Closing an energy window from both sides: two N–H σ bonds and one lone pair of chloramine with its N–H3 and N–H4 bonds stretched to 1.15 Å

Chloramine (ClH₂N, SMILES NCl), with its N–H3 and N–H4 bonds stretched from 1.02 to 1.15 Å. We keep 6 electrons in 5 localized RHF/def2-SVP orbitals, and freeze the other 20. Filled in the mean field: 1 = σ(N–H3), 2 = σ(N–H4), 3 = sp(N). Empty: 4 = σ*(N–H3), 5 = σ*(N–H4).

H = Σ h_pq E_pq + ½ Σ (pq|rs)(E_pq E_rs − δ_qr E_ps), where E_pq = a_p†a_q + b_p†b_q, and a and b annihilate up and down electrons. Our bounds are for this finite model, defined by these rounded integrals, with h_pq = h_qp, (pq|rs) = (qp|rs) = (rs|pq) and all others zero. Repulsion integrals under 15 were replaced by their mean field. All energies are in millihartree.
h11 = −3383, h22 = −3383, h33 = −3297, h44 = −2475, h55 = −2475, h12 = −208, h13 = −162, h14 = −536, h15 = −15, h23 = −162, h24 = −15, h25 = −536, h34 = −13, h35 = −13, h45 = 34
(11|11) = 727, (11|22) = 460, (11|33) = 507, (11|44) = 644, (11|55) = 431, (22|22) = 727, (22|33) = 507, (22|44) = 431, (22|55) = 644, (33|33) = 762, (33|44) = 484, (33|55) = 484, (44|44) = 635, (44|55) = 405, (55|55) = 635
(12|12) = 23, (13|13) = 32, (14|14) = 169, (15|15) = 20, (23|23) = 32, (24|24) = 20, (25|25) = 169, (34|34) = 32, (35|35) = 32, (45|45) = 17
(11|12) = 28, (11|13) = 24, (11|14) = 55, (11|23) = −16, (11|24) = 29, (11|25) = 118, (11|34) = 34, (11|35) = −28, (22|12) = 28, (22|13) = −16, (22|14) = 118, (22|15) = 29, (22|23) = 24, (22|25) = 55, (22|34) = −28, (22|35) = 34, (33|13) = 32, (33|14) = 144, (33|15) = −22, (33|23) = 32, (33|24) = −22, (33|25) = 144, (33|45) = −36, (44|12) = 16, (44|24) = 22, (44|25) = 111, (44|34) = 27, (44|35) = −17, (55|12) = 16, (55|14) = 111, (55|15) = 22, (55|34) = −17, (55|35) = 27
(12|15) = 17, (12|24) = 17, (12|45) = 15, (13|34) = 25, (14|25) = 58, (15|45) = 16, (23|35) = 25, (24|45) = 16

We want a narrow window on the energy E of the lowest singlet. Is the lower bound or the trial state more at fault? The variational 2-RDM (two-electron reduced density matrix) lower bound, or bootstrap, is a semidefinite program. Its unknowns are the one- and two-body moments (expectation values), and it minimizes ⟨H⟩ under conditions that the true state meets. The moments that it finds, the minimizer, need not be those of any state. They can be taken real, and averaged over spin rotations. We start with the sum rules ⟨N⟩ = 6, ⟨E_pq N⟩ = 6⟨E_pq⟩ and ⟨S²⟩ = 0, and with ⟨O†O⟩ ≥ 0 for every O that removes two electrons (the P condition), adds two (Q) or moves one (G). At each step we try further conditions, going on to larger ones, up to a limit, if none gains much. We shortlist them by their results, and from that list keep the cheapest that gains at least half as much as the best. We then try some larger trial states, and take the smallest that would gain more than that condition did. As if full CI were out of reach, we allow at most 42 coefficients.

For orbital 1, say, α1 = a1†a1, β1 = b1†b1, α1′ = 1 − α1, n1 = E11, m1 = 2 − n1, and S1 is its spin. A configuration lists the number of electrons in each orbital. The upper bound comes from a cheap configuration-interaction (CI) trial state, here CI in the configurations 22200, 02220 and 20202, at −12224.648. Its main configurations, with their weights rounded down, are 22200 97.7%, 02220 1.1%, 20202 1.1%. We start from the minimizer's likeliest configuration, and add others, now and later, in order of their gains in perturbation theory. Numbers are computed in floating point unless they are called proved. Proved bounds are rounded outwards. Unproved energies and gains can be off by 1 in their last digit, as we round them so that they add up. Working uses the printed numbers, an expectation value given without working uses the unrounded moments, and a 0 may be a small number rounded.

Step 1. P, Q and G give −12234.894, which leaves a gap of 10.246. We show a few of the moments, rounded, in units of 10⁻⁵. We mostly pick ones that differ a lot from the trial state's, or that a test below depends on.
moment | meaning | trial state | minimizer
m3 | holes in sp(N) | 0 | 407
m1m2 | holes in σ(N–H3) times holes in σ(N–H4) | 0 | 784
m2n5 | holes in σ(N–H4) times electrons in σ*(N–H4) | 4595 | 5605
n4n5 | electrons in σ*(N–H3) times electrons in σ*(N–H4) | 0 | 1033
E43² | a pair from sp(N) to σ*(N–H3) | 0 | −5211
E54² | a pair from σ*(N–H3) to σ*(N–H4) | 0 | 1117
E41E52 | electrons from σ(N–H3) to σ*(N–H3) and from σ(N–H4) to σ*(N–H4) | 0 | −11070
Against the trial state, the minimizer changes the terms of H that move no electrons by +13.63. Among the others, it saves most on moving two electrons from σ(N–H3) and σ(N–H4) to σ*(N–H3) and σ*(N–H4) (−12.84).
With K = n4 + n5 electrons excited, ⟨K(K − 1)⟩/⟨K⟩ would be 1 for double excitations alone. It is 1.00 in the trial state and 1.23 in the minimizer, whose excitations come in larger bunches.

Erdahl's T1 condition is ⟨O†O + OO†⟩ ≥ 0 for any sum O of products of three annihilators. The three-body terms cancel. T2 is like T1, but for products of a creator followed by two annihilators. The negative eigenvalues of the whole T1 matrix, over spin orbitals, add up to −1825 in those units, with most weight on products of the orbitals 144 (10%), 255 (10%), 124 (9%) and 125 (9%). Those of T2 add up to −11714, led by 4†25 (7%), 5†14 (7%), 1†25 (6%) and 2†14 (6%).

To find the numbered tests, we scan thousands of simple inequalities at the minimizer, and pick a few that it breaks, favouring short ones with a large estimated gain.

(1) This tests the amplitude for moving a pair from σ(N–H3) to σ(N–H4) with the T2 operators u = b1†a2a5, v = b1†a1a4 and w = b2†a1a5, writing (u,v) for ⟨u†v + vu†⟩.
(u,u) = ⟨β1′α2α5 + β1α2′α5′⟩ = ⟨α2′ − β1′α2′ + β1′α5 − α2′α5⟩ = 1481 − 238 + 263 − 1466 = 40
(v,v) = ⟨α1β1′α4 + α1′β1α4′⟩ = ⟨α1′ − α1′β1′ − α1′α4 + β1′α4⟩ = 1481 − 1304 − 1466 + 1336 = 47
(w,w) = ⟨α1β2′α5 + α1′β2α5′⟩ = ⟨α1′ − α1′β2′ − α1′α5 + β2′α5⟩ = 1481 − 238 − 204 + 1336 = 2375
(u,v) = ⟨a2†a5†a4a1⟩ = −2
(u,w) = ⟨−a2†b2†b1a1⟩ = −480
(v,w) = ⟨−a5†b1†b2a4⟩ = 199
For O = 5u − 2v + w, (O,O) = 25(40) + 4(47) + 2375 − 20(−2) + 10(−480) − 4(199) = −1993, which is impossible. The trial state gives 2297. Mixing in 1993/4290 ≈ 46% of the trial state would repair it, so alone it can close at most that much of the gap.

(2) This tests the amplitude for moving a pair from σ*(N–H3) to σ*(N–H4) with the T1 operators u = a2a5b5, v = a2a4b4 and w = a3a5b5.
(u,u) = ⟨α2α5β5 + α2′α5′β5′⟩ = ⟨α2′ − α2′α5 − α2′β5 + α5β5⟩ = 1481 − 1466 − 1336 + 1433 = 112
(v,v) = ⟨α2α4β4 + α2′α4′β4′⟩ = ⟨α2′ − α2′α4 − α2′β4 + α4β4⟩ = 1481 − 204 − 263 + 1433 = 2447
(w,w) = ⟨α3α5β5 + α3′α5′β5′⟩ = ⟨α3′ − α3′α5 − α3′β5 + α5β5⟩ = 203 − 137 − 126 + 1433 = 1373
(u,v) = ⟨a5†b5†b4a4⟩ = 559
(u,w) = ⟨−a3†a2 + a3†a2α5 + a3†a2β5⟩ = −227 + 248 + 231 = 252
(v,w) = 0
For O = 5u − v − w, (O,O) = 25(112) + 2447 + 1373 − 10(559) − 10(252) + 2(0) = −1490, which is impossible. The trial state gives 3446. So alone it can close at most 1490/4936 ≈ 30% of the gap.

Braces limit O to some orbitals. Three sets in braces give the orbitals for each of O's three factors. Doublet or quartet limits O to that spin. We can ask that a few orbitals have a positive reduced density matrix, with only the electron numbers and spins that the other orbitals can complete. Its higher moments are new unknowns, shared with any other condition on those orbitals.
A condition's cost is its number of Lagrange multipliers: one for an equation or inequality, and r(r + 1)/2 for each spin block with r rows, which makes 1000 for P, Q and G. Its least eigenvalue is that of its matrix at the current minimizer, in the moments' units, with a row for each distinct product of operators. Its gain is the rise in the bound when we add it and solve again. A density matrix has a row for each allowed state. Higher moments are chosen to make the least eigenvalue as large as possible, even where kept conditions share them.
To search for good orbitals for a type of condition, we estimate the gains of many choices, solve with up to three of the most promising, and list the best. Other candidates may just take the orbitals of a numbered test. In all we solve with 9 conditions, and list 7.
condition | cost | least eigenvalue | gain
(2) alone | 1 | – | 0.062
(1) alone | 1 | – | 0.122
T1 on {2,3}{4,5}{4,5} | 39 | −60 | 0.068
quartet T1 | 55 | 0 | 0.000
density matrices of {1,2,4} and {1,2,5} | 182 | −11 | 0.427
doublet T2 on {1,2,4,5}†{4}{1,2,4} | 210 | −113 | 0.159
T1 on {1,2,4,5} | 220 | −129 | 0.232
We keep the density matrices of {1,2,4} and {1,2,5}, and the gap falls to 9.819.

We can also lower the upper bound. The trial state has 3 coefficients, one for each spin-adapted configuration, and we try some with more.
trial state | coefficients | fall in energy
CI with no singly occupied orbital (DOCI) | 10 | 1.687
CISD (up to two electrons moved from 22200) | 28 | 8.207
multireference CISD (up to two electrons moved from 22200 or 02220) | 39 | 8.844
CI with at most two singly occupied orbitals | 40 | 4.145
We move to CI with no singly occupied orbital (DOCI), at −12226.335, and the gap falls to 8.132.

Step 2.
moment | meaning | trial state | minimizer
m1n4 | holes in σ(N–H3) times electrons in σ*(N–H3) | 4703 | 5518
n4n5 | electrons in σ*(N–H3) times electrons in σ*(N–H4) | 60 | 835
S1·S4 | spin correlation of σ(N–H3) and σ*(N–H3) | 0 | −205
S2·S5 | spin correlation of σ(N–H4) and σ*(N–H4) | 0 | −205
E41E52 | electrons from σ(N–H3) to σ*(N–H3) and from σ(N–H4) to σ*(N–H4) | 0 | −11019

The negative eigenvalues of T1 add up to −1239, led by 124 (12%), 125 (12%), 144 (11%) and 255 (11%). Those of T2 add up to −8083, led by 4†25 (6%), 5†14 (6%), 3†12 (5%) and 1†35 (4%).

(3) This tests the amplitude for moving a pair from σ(N–H3) to sp(N) with the T1 operators u = a1b1a4, v = a1a2b5 and w = a3b3a4.
(u,u) = ⟨α1β1α4 + α1′β1′α4′⟩ = ⟨α4 + α1′β1′ − α1′α4 − β1′α4⟩ = 1575 + 1283 − 1448 − 1311 = 99
(v,v) = ⟨α1α2β5 + α1′α2′β5′⟩ = ⟨β5 + α1′α2′ − α1′β5 − α2′β5⟩ = 1575 + 104 − 175 − 1311 = 193
(w,w) = ⟨α3β3α4 + α3′β3′α4′⟩ = ⟨α4 + α3′β3′ − α3′α4 − β3′α4⟩ = 1575 + 147 − 152 − 142 = 1428
(u,v) = ⟨−a2†b5†b1a4⟩ = 106
(u,w) = ⟨a3†b3†b1a1⟩ = 337
(v,w) = 0
For O = 4u − 2v − w, (O,O) = 16(99) + 4(193) + 1428 − 16(106) − 8(337) + 4(0) = −608, which is impossible. The trial state gives 356. So alone it can close at most 608/964 ≈ 63% of the gap.

(4) This tests the amplitude for moving an electron from σ(N–H3) to sp(N) with the T2 operators u = b5†a1a4, v = b5†a3a4 and w = b4†a1a5.
(u,u) = ⟨α1α4β5′ + α1′α4′β5⟩ = ⟨α4 − α1′α4 + α1′β5 − α4β5⟩ = 1575 − 1448 + 175 − 226 = 76
(v,v) = ⟨α3α4β5′ + α3′α4′β5⟩ = ⟨α4 − α3′α4 + α3′β5 − α4β5⟩ = 1575 − 152 + 142 − 226 = 1339
(w,w) = ⟨α1β4′α5 + α1′β4α5′⟩ = ⟨α5 + α1′β4 − α1′α5 − β4α5⟩ = 1575 + 1311 − 167 − 226 = 2493
(u,v) = ⟨a3†a1α4 − a3†a1β5⟩ = 254 − (−8) = 262
(u,w) = ⟨−a5†b5†b4a4⟩ = −373
(v,w) = 0
For O = 15u − 3v + 2w, (O,O) = 225(76) + 9(1339) + 4(2493) − 90(262) + 60(−373) − 12(0) = −6837, which is impossible. The trial state gives 18655. So alone it can close at most 6837/25492 ≈ 27% of the gap.

T2′ extends T2 by letting each of its two squares add its own single annihilators, on any of the same orbitals, to O.
We solve with 16 conditions, and list 9. From a long list like this one we also drop some at random, but never the best of all.
condition | cost | least eigenvalue | gain
(4) alone | 1 | – | 0.016
(3) alone | 1 | – | 0.012
(3) with any coefficients | 6 | −29 | 0.014
(4) for every choice of orbitals | 120 | – | 0.020
T1 on {1,2,4,5} | 220 | −57 | 0.030
T1 on {1,2}{3,4}{1,2,3,4,5} | 336 | −77 | 0.106
density matrix of {1,2,3,5} | 475 | −6.1 | 0.498
all of T1 | 875 | −143 | 0.604
T2′ on {1,2,3,5}†{4,5}{2,4,5} | 981 | −43 | 0.269
We keep the density matrix of {1,2,3,5}, and the gap falls to 7.634.

trial state | coefficients | fall in energy
the same CI with 11211, 12120, 21102, 11220, 11202, 12210, 21201, 20211 and 02211 added | 20 | 6.897
CISD (up to two electrons moved from 22200) | 28 | 6.520
multireference CISD (up to two electrons moved from 22200 or 02220) | 39 | 7.157
CI with at most two singly occupied orbitals | 40 | 2.458
We move to the same CI with 11211, 12120, 21102, 11220, 11202, 12210, 21201, 20211 and 02211 added, at −12233.232, and the gap falls to 0.737.

Step 3. The unit is now 10⁻⁴.
moment | meaning | trial state | minimizer
m3 | holes in sp(N) | 27 | 36
n4 | electrons in σ*(N–H3) | 292 | 307
n5 | electrons in σ*(N–H4) | 292 | 308
E52² | a pair from σ(N–H4) to σ*(N–H4) | −2183 | −2208
E41E52 | electrons from σ(N–H3) to σ*(N–H3) and from σ(N–H4) to σ*(N–H4) | −1019 | −1096
Against the trial state, the minimizer changes the terms of H that move no electrons by +2.28. Among the others, it saves most on moving two electrons from σ(N–H3) and σ(N–H4) to σ*(N–H3) and σ*(N–H4) (−0.88), then a pair from σ(N–H4) to σ*(N–H4) (−0.42), then a pair from σ(N–H3) to σ*(N–H3) (−0.40).

The negative eigenvalues of T1 add up to −40, led by 245 (14%), 255 (14%), 145 (13%) and 144 (12%). Those of T2 add up to −234, led by 5†14 (7%), 4†25 (6%), 4†45 (6%) and 5†45 (6%).

We solve with 7 conditions, and list 4.
condition | cost | least eigenvalue | gain
quartet T1 | 55 | 0 | 0.000
density matrix of {1,2,4,5} | 475 | −0.45 | 0.372
all of T1 | 875 | −6.7 | 0.198
doublet T2 on {1,2,3,4,5}†{4,5}{1,2,5} | 1540 | −5.3 | 0.081
We keep the density matrix of {1,2,4,5}, and the gap falls to 0.365.

trial state | coefficients | fall in energy
the same CI with 22110, 22101, 21210 and 12201 added | 24 | 0.208
the same CI with 22110, 22101, 21210, 12201, 21111, 12111, 10122 and 01122 added | 30 | 0.287
multireference CISD (up to two electrons moved from 22200 or 02220) | 39 | 0.260
The condition gained more, so the trial state stays.

Step 4.
moment | meaning | trial state | minimizer
m3 | holes in sp(N) | 27 | 35
n4 | electrons in σ*(N–H3) | 292 | 301
n5 | electrons in σ*(N–H4) | 292 | 301
E31 | an electron from σ(N–H3) to sp(N) | 36 | 44
E32 | an electron from σ(N–H4) to sp(N) | 36 | 44

The negative eigenvalues of T1 add up to −3, led by 144 (19%), 245 (16%), 225 (13%) and 235 (11%). Those of T2 add up to −33, led by 3†14 (7%), 3†34 (7%), 2†14 (6%) and 3†23 (5%).

We solve with 13 conditions, and list 9.
condition | cost | least eigenvalue | gain
density matrices of {1,3,4}, {2,3,4} and {3,4,5} | 273 | −0.01 | 0.010
quartet T2 on {1,3,4,5}†{1,3,4,5}{2,3,4,5} | 820 | −0.89 | 0.026
all of T1 | 875 | −0.56 | 0.021
doublet T2 on {1,2,3,4}†{1,2,4}{1,2,3,4} | 1830 | −0.17 | 0.000
T2′ on {1,2,3,4} | 2928 | −0.35 | 0.011
doublet T2 on {1,2,3,4}†{2,3,4,5}{1,2,3,4,5} | 4656 | −0.88 | 0.018
T2′ on {1,3,4,5}†{1,2,3,4}{1,2,3,4,5} | 6491 | −1.2 | 0.041
doublet T2 | 7875 | −1.3 | 0.052
all of T2′ | 10455 | −2.7 | 0.052
The last addition has cut the gain of all of T1 from 0.198 to 0.021. We keep quartet T2 on {1,3,4,5}†{1,3,4,5}{2,3,4,5}, and the gap falls to 0.339.

trial state | coefficients | fall in energy
the same CI with 22110, 22101, 21210 and 12201 added | 24 | 0.208
the same CI with 22110, 22101, 21210, 12201, 21111, 12111, 10122 and 01122 added | 30 | 0.287
multireference CISD (up to two electrons moved from 22200 or 02220) | 39 | 0.260
We move to the same CI with 22110, 22101, 21210 and 12201 added, at −12233.440, and the gap falls to 0.131.

We stop here, as the gap is under 0.3.

These four additions cost 1952. Leaving out each addition in turn would lose 0.000, 0.076, 0.201 and 0.026. So the density matrices of {1,2,4} and {1,2,5} could now be dropped. For comparison, with the last trial state, P, Q and G would leave 0.443 with all of T1 at a cost of 875, or 0.124 with all of T2′ at a cost of 10455.

For the conditions that we kept, the Lagrange multipliers write H as a constant plus terms with nonnegative expectation values (a sum-of-squares certificate, too long to print). Rounding them and the trial state, checking in exact arithmetic and rounding the result outwards proves −12233.572 ≤ E ≤ −12233.440.
Evaluating the certificate in the trial state shows where the remaining gap is, rounded so as to add up: 0.004 in P, 0.014 in Q, 0.010 in G, 0.005 in the density matrices of {1,2,4} and {1,2,5}, 0.044 in the density matrix of {1,2,3,5}, 0.037 in the density matrix of {1,2,4,5} and 0.017 in quartet T2 on {1,3,4,5}†{1,3,4,5}{2,3,4,5}. Full CI, which is affordable here, gives −12233.545, so 0.105 of the gap is the trial state's own error.